Nine particles with springs and a Gaussian core: the lowest level of each permutation symmetry

Nine particles of equal mass move in the three-dimensional continuum at zero total momentum, with H = Σpᵢ²/2m + Σv(rᵢⱼ) over 36 pairs and v(r) = r² + 8 exp(−(r/0.5)²). Units are ħ = m = 1. Functions of their positions are sorted by Young diagrams, from the symmetric [9] to the antisymmetric [1,1,1,1,1,1,1,1,1]. Bound the bottom E of the spectrum for each diagram with at most four rows. Which orderings follow?

Bounds are rounded outwards (lower ones down, upper ones up). Gaps come from the printed numbers.

Pairs. At zero total momentum H is the sum over pairs of ap² + v with a = 2/9 (Hall–Post), so an even pair is above that operator's lowest even level, and an odd pair above its lowest odd one. These are at least 2.258 and 2.726. On average, even pairs outnumber odd ones by the diagram's content, Σ(column − row).
Stars. H is also half the sum, over each choice of a central particle, of the others moving independently around it in ap² + v with a = 1/8 (Lévy-Leblond). They must fill its levels as if each column of the diagram were one kind of fermion. Let Fₙ be the sum of the lowest n states; labels such as 1p count the levels within a partial wave. A column of length n then contributes [(9 − n)Fₙ + nFₙ₋₁]/2. The lowest states are at or above 1.985 (1s) and 2.257 (1p ×3).
diagram | content | even, odd pairs | pairs: E ≥
[9] | 36 | 36, 0 | 81.28
[8,1] | 27 | 31.5, 4.5 | 83.39
[7,2] | 20 | 28, 8 | 85.03
[7,1,1] | 18 | 27, 9 | 85.50
[6,3] | 15 | 25.5, 10.5 | 86.20
[6,2,1] | 12 | 24, 12 | 86.90
[6,1,1,1] | 9 | 22.5, 13.5 | 87.60
[5,4] | 12 | 24, 12 | 86.90
[5,3,1] | 8 | 22, 14 | 87.84
[5,2,2] | 6 | 21, 15 | 88.30
[5,2,1,1] | 4 | 20, 16 | 88.77
[4,4,1] | 6 | 21, 15 | 88.30
[4,3,2] | 3 | 19.5, 16.5 | 89.01
[4,3,1,1] | 1 | 18.5, 17.5 | 89.47
[4,2,2,1] | −1 | 17.5, 18.5 | 89.94
[3,3,3] | 0 | 18, 18 | 89.71
[3,3,2,1] | −3 | 16.5, 19.5 | 90.41
[3,2,2,2] | −6 | 15, 21 | 91.11
Stars beat pairs for none of these; for [3,2,2,2] they give 5 F₄ + 4 F₃ + 4 F₁ ≥ 77.71.

Upper bounds come from one determinant for each column, a product that has exactly that symmetry because the columns fill nested sets of oscillator orbitals, the lowest being exp(−r²/2s), filled in the order x, y, z, xx, xy, xz, yy, …. With Q quanta, their internal kinetic energy is (Q + 12)/2s, and their potential energy is a sum of Talmi integrals Iₖ, the means of v in the densities r²ᵏ exp(−r²/2s). As v is convex in r², any tangent α + λr² lies below it, and that solvable problem bounds E from the same side (envelope theory). The gap to the best lower bound is relative to the trial state's kinetic energy.
diagram | Q | ⟨V⟩ | s | E ≤ | envelope: E ≥ | gap
[9] | 0 | 36I₀ | 0.445 | 91.12 | 59.22 | 73%
[8,1] | 1 | (63/2)I₀ + (9/2)I₁ | 0.42 | 93.21 | 62.23 | 63%
[7,2] | 2 | (111/4)I₀ + (15/2)I₁ + (3/4)I₂ | 0.399 | 95.40 | 65.39 | 59%
[7,1,1] | 2 | 27I₀ + 9I₁ | 0.398 | 94.99 | 65.39 | 54%
[6,3] | 3 | (99/4)I₀ + 9I₁ + (9/4)I₂ | 0.382 | 97.75 | 68.68 | 59%
[6,2,1] | 3 | (47/2)I₀ + (23/2)I₁ + I₂ | 0.38 | 97.06 | 68.68 | 51%
[6,1,1,1] | 3 | (45/2)I₀ + (27/2)I₁ | 0.379 | 96.50 | 68.68 | 45%
[5,4] | 4 | (45/2)I₀ + 9I₁ + (9/2)I₂ | 0.367 | 100.34 | 72.12 | 62%
[5,3,1] | 4 | (83/4)I₀ + (25/2)I₁ + (11/4)I₂ | 0.365 | 99.34 | 72.12 | 52%
[5,2,2] | 4 | 20I₀ + 14I₁ + 2I₂ | 0.364 | 98.91 | 72.12 | 48%
[5,2,1,1] | 4 | (77/4)I₀ + (31/2)I₁ + (5/4)I₂ | 0.363 | 98.48 | 72.12 | 44%
[4,4,1] | 5 | (75/4)I₀ + 12I₁ + (21/4)I₂ | 0.351 | 101.89 | 75.66 | 56%
[4,3,2] | 5 | (35/2)I₀ + (29/2)I₁ + 4I₂ | 0.35 | 101.16 | 75.66 | 50%
[4,3,1,1] | 5 | (67/4)I₀ + 16I₁ + (13/4)I₂ | 0.349 | 100.72 | 75.66 | 46%
[4,2,2,1] | 5 | 16I₀ + (35/2)I₁ + (5/2)I₂ | 0.348 | 100.28 | 75.66 | 42%
[3,3,3] | 6 | 15I₀ + 15I₁ + 6I₂ | 0.338 | 103.26 | 79.29 | 51%
[3,3,2,1] | 6 | (55/4)I₀ + (35/2)I₁ + (19/4)I₂ | 0.336 | 102.51 | 79.29 | 45%
[3,2,2,2] | 6 | (51/4)I₀ + (39/2)I₁ + (15/4)I₂ | 0.335 | 101.91 | 79.29 | 40%

What follows. The bounds order 0 of the 153 pairs of diagrams.